Quantum bond vibrations in the cation of stilbene, C₁₄H₁₂⁺

In a Su–Schrieffer–Heeger model without Coulomb terms, 13 π electrons in all, each of spin ½, move on 14 carbon atoms, bonded along 1–2–3–4–5–6–7–8–9–10–11–12–13–14–9, 1–6. The one-electron matrix h has −t on each of the 15 bonds, and each t is the coordinate of its own untruncated oscillator, with the potential (t − 1)²/κ and the quantum ω. In units of an unstrained bond's hopping, κ = 0.5 and ω = 0.05. Enclose the ground energy E, counted from the free oscillators' zero-point energy.

Bounds are rounded outwards (lower ones down, upper ones up), and both terms of a bond's energy are rounded so as to lower it. The tables' gaps come from the printed numbers.

At t = 1, det(x + h) = (x − 1)²(x + 1)²(x⁵ − x⁴ − 6x³ + 5x² + 7x − 4)(x⁵ + x⁴ − 6x³ − 5x² + 7x + 4). The occupied Hückel levels are −2.211, −2.064, −1.505, −1.155, −1.000, −1.000, −0.504, the last singly, which give −18.374. A Lewis structure that doubles 1–6, 2–3, 4–5, 7–8, 9–14, 10–11, at t = 1.5, gives E ≤ −6·2.5 = −15.

At any geometry the electrons' energy is at least −tr|X| − μ, with X = h − μ, and tr|X| ≤ tr(A + XA⁻¹X)/2 for every matrix A > 0. That is quadratic in the t's, so H lies above a set of softened harmonic oscillators. For μ = 0 and a diagonal A, each atom adds −A/2. A bond gains −ct², with c the mean of 1/A on its two atoms, and its ground energy is −c/(1 − κc) + (ω/2)(√(1 − κc) − 1).
A = 2, as in McClelland's bound, gives E ≥ −14·1 − 15(0.6667 + 0.0034) = −24.0515. Better, take A = 1.9 on the twelve atoms with two bonds and 2.3 on the two atoms with three bonds:
nine bonds of type 2–2: c = 10/19, 1 − κc = 14/19, energy −0.7143 − 0.0036
six bonds of type 2–3: c = 210/437, 1 − κc = 332/437, energy −0.6326 − 0.0033
So E ≥ −(12·1.9 + 2·2.3)/2 − 9·0.7179 − 6·0.6359 = −23.9765.

From above, relaxing the bonds to t = 1 + κp, with p the bond order, moves the levels to −2.86, −2.70, −1.97, −1.47, −1.35, −1.35, −0.66, at an elastic cost of 2.852. From the unrounded levels, that determinant gives E ≤ −21.223, and mixing in states with one phonon and one electron–hole pair gives E ≤ −21.244 (20 ms). The tables give upper minus lower bound relative to the upper bound's gain over Hückel, here 2.870. The choice A = |X|, with μ at the Fermi level, makes the inequality exact at one geometry, but here μ lies on the half-filled level, so |X| is singular. The first two rows are worked above, and the last bound is a separate certificate with a full matrix A.
A | E ≥ | gap
a number | −24.0515 | 98%
by number of bonds | −23.9765 | 95%
optimized (20 ms) | −21.433 | 6.6%

The optimized A leaves frequencies of 0.23, 0.45, 0.58, 0.60, 0.60, 0.64, 0.65, 0.74, 0.74, 0.81, 0.81, 0.81, 0.82, 0.84, 0.85 times ω. Against the determinant it loses 0.210, 42% of that in the potential's minimum and 58% in zero-point energy, while the phonon admixture gains 0.021. Uncertified:
bonds | relaxed t | mean t in the lower bound
1–2, 4–5, 10–11, 13–14 | 1.35 | 1.35
1–6, 5–6, 9–10, 9–14 | 1.27 | 1.27
2–3, 3–4, 11–12, 12–13 | 1.31 | 1.31
6–7, 8–9 | 1.26 | 1.26
7–8 | 1.32 | 1.32

one change | range of relaxed t | E ≥, optimized A | E ≤ | gap
ω = 0.03 | as above | −21.384 | −21.236 | 5.2%
ω = 0.3 | as above | −21.923 | −21.332 | 20%
ω = 0.5 | as above | −22.249 | −21.388 | 29%
ω = 1 | as above | −22.973 | −21.499 | 47%
κ = 0.1 | 1.05 to 1.07 | −19.013 | −18.948 | 11%
κ = 0.2 | 1.10 to 1.14 | −19.623 | −19.522 | 8.8%
κ = 0.3 | 1.16 to 1.21 | −20.228 | −20.096 | 7.7%
κ = 1.2 | 1.62 to 1.86 | −25.672 | −25.256 | 6.0%
κ = 1.5 | 1.77 to 2.08 | −27.509 | −26.974 | 6.2%